An electron and a repulsive charge in a disc with a magnetic field: local-energy bounds

In effective atomic units, H = ½(−i∇ + A)² + 1/r acts in the 2D continuum region r < 1, with ψ = 0 at r = 1. The vector potential A_φ = 2r describes a uniform field B = 4. States go as e^(imφ). Bound E, the lowest level with m = −1, from both sides. Levels are counted within that sector.

Bounds, including intermediate ones, are rounded outwards (lower ones down, upper ones up). Gaps and shortfalls come from the printed numbers.

Here ½(m/r + A_φ)² = 0.5/r² − 2 + 2r². Since 1/r − 2 + 2r² ≥ 0.38, and the lowest level without it is at least 7.34, E ≥ 7.720.

Put r = x and write the radial function as r f(x). On 0 < x < 1,
  Hf = [−x f″ − 3f′ + (2 − 4x + 4x³)f]/(2x).
The boundary condition is f(1) = 0. If f > 0 inside, E lies between the extremes of the local energy e = Hf/f (Barta). For e to stay finite, f needs f′(0) = (2/3)f(0) (the cusp) and f″(1) = −3f′(1).

For f = a₀ + a₁x + a₂x² + a₃x³ that means 2a₀ − 3a₁ = 0, a₀ + a₁ + a₂ + a₃ = 0 and 3a₁ + 8a₂ + 15a₃ = 0, so f = 21 + 14x − 69x² + 34x³ = (1 − x)(21 + 35x − 34x²). Then e = (248 − 104x + 110x² + 70x³ − 68x⁴)/(21 + 35x − 34x²), which is least near x = 0.48 and greatest at x = 0, so 7.59 ≤ E ≤ 248/21.

Degree 7 allows:
  f = (1 − x)(6 + 10x − 4x² − 12x³ + 3x⁴ + 5x⁵ − 2x⁶) = 6 + 4x − 14x² − 8x³ + 15x⁴ + 2x⁵ − 7x⁶ + 2x⁷,
  f′ = 4 − 28x − 24x² + 60x³ + 10x⁴ − 42x⁵ + 14x⁶,
  f″ = −28 − 48x + 180x² + 40x³ − 210x⁴ + 84x⁵,
  2x·Hf = 96x + 76x² − 296x³ + 8x⁴ + 224x⁵ − 180x⁶ + 92x⁷ − 28x⁹ + 8x¹⁰,
  e = (48 + 86x − 62x² − 58x³ + 54x⁴ − 36x⁵ + 10x⁶ + 10x⁷ − 4x⁸)/(6 + 10x − 4x² − 12x³ + 3x⁴ + 5x⁵ − 2x⁶).
Expand both polynomials in x^j(1 − x)^(8 − j):
j | numerator | denominator | ratio
0 | 48 | 6 | 8.000
1 | 470 | 58 | 8.103
2 | 1884 | 234 | 8.051
3 | 4064 | 510 | 7.969
4 | 5204 | 653 | 7.969
5 | 4058 | 503 | 8.068
6 | 1866 | 229 | 8.148
7 | 462 | 57 | 8.105
8 | 48 | 6 | 8.000
The denominators are positive, so f has no other zero and e is a weighted mean of the ratios. Rows 3 and 6, rounded outwards, prove 7.968 ≤ E ≤ 8.149. Subdivision sharpens that to 7.999 ≤ E ≤ 8.090, with e least at x = 0.

The next level in the sector is Δ ≈ 17.8 higher. Polynomials fitted to flatten e about a numerical solution's energy, checked exactly, give:
degree | lower | upper | gap/Δ | seconds
5 | 7.87 | 8.23 | 0.020 | 0.007
7 | 8.036 | 8.056 | 0.0011 | 0.01
9 | 8.04569 | 8.04629 | 3.4e-5 | 0.01
11 | 8.045984 | 8.045997 | 7.3e-7 | 0.02

At E ≈ 8.046 the eigenfunction's series begins 1 + 0.667x − 2.34x² − 1.21x³ + 2.03x⁴ + 0.884x⁵, and f/6 begins 1 + 0.667x − 2.33x² − 1.33x³ + 2.5x⁴ + 0.333x⁵. The printed f of degree 7 has ⟨r⟩ ≈ 0.5607, against 0.5603 for the eigenfunction (both uncertified). Its bounds are 0.0051 Δ apart, while its mean energy is only 1.6e-6 Δ above E (from unrounded values). The comparison bound falls short of the best upper bound by 0.018 Δ (potential's minimum).

Local-energy bounds on the lowest level at five values of m:
m | lower | upper
1 | 12.045 | 12.046
0 | 6.499 | 6.500
−1 | 8.045 | 8.046
−2 | 11.726 | 11.727
−3 | 16.848 | 16.849
So E lies above the lowest level of m = 0, and below every level of m = 1, −2 and −3.